Ground-state positivity for the transverse-field Ising model on a strip of three triangles

Each site has a spin ½ with Pauli matrices X, Y, Z, and a string is a product of these. Without a trial state, bound ⟨O⟩ from below in every ground state, for
  H = −2Z₁Z₂ − 2Z₁Z₃ − Z₂Z₃ − 2Z₂Z₄ − Z₃Z₄ − 2Z₃Z₅ − 2Z₄Z₅ − 3X₁ − 2X₂ − 2X₃ − 2X₄ − 3X₅
    O = X₃

No operator A can lower a ground state's energy E₀, so ⟨A†[H, A]⟩ = ⟨A†(H − E₀)A⟩ ≥ 0. Write Re for the Hermitian part. Take
  A₁ = Y₃ + 3iZ₃
    [H, A₁] = 4iZ₁X₃ + 2iZ₂X₃ + 2iX₃Z₄ + 4iX₃Z₅ − 4iZ₃ − 12Y₃
    Re(A₁†[H, A₁]) = −24 + 4Z₁Z₃ + 2Z₂Z₃ + 2Z₃Z₄ + 4Z₃Z₅ + 40X₃
Let W = Re(A₁†[H, A₁]), and compare it with O term by term:
operator | coefficient in W | in 40·O
X₃ | 40 | 40
Z₁Z₃ | 4 | 0
Z₂Z₃ | 2 | 0
Z₃Z₄ | 2 | 0
Z₃Z₅ | 4 | 0
1 | −24 | 0
So 40·O = W + 24 − 4Z₁Z₃ − 2Z₂Z₃ − 2Z₃Z₄ − 4Z₃Z₅. As ⟨W⟩ ≥ 0 and no string's mean exceeds 1 in size, ⟨O⟩ ≥ (24 − 4 − 2 − 2 − 4)/40 = 3/10 = 0.3.

Numerically (uncertified) the mean is 0.530, of which the bound proves 57%.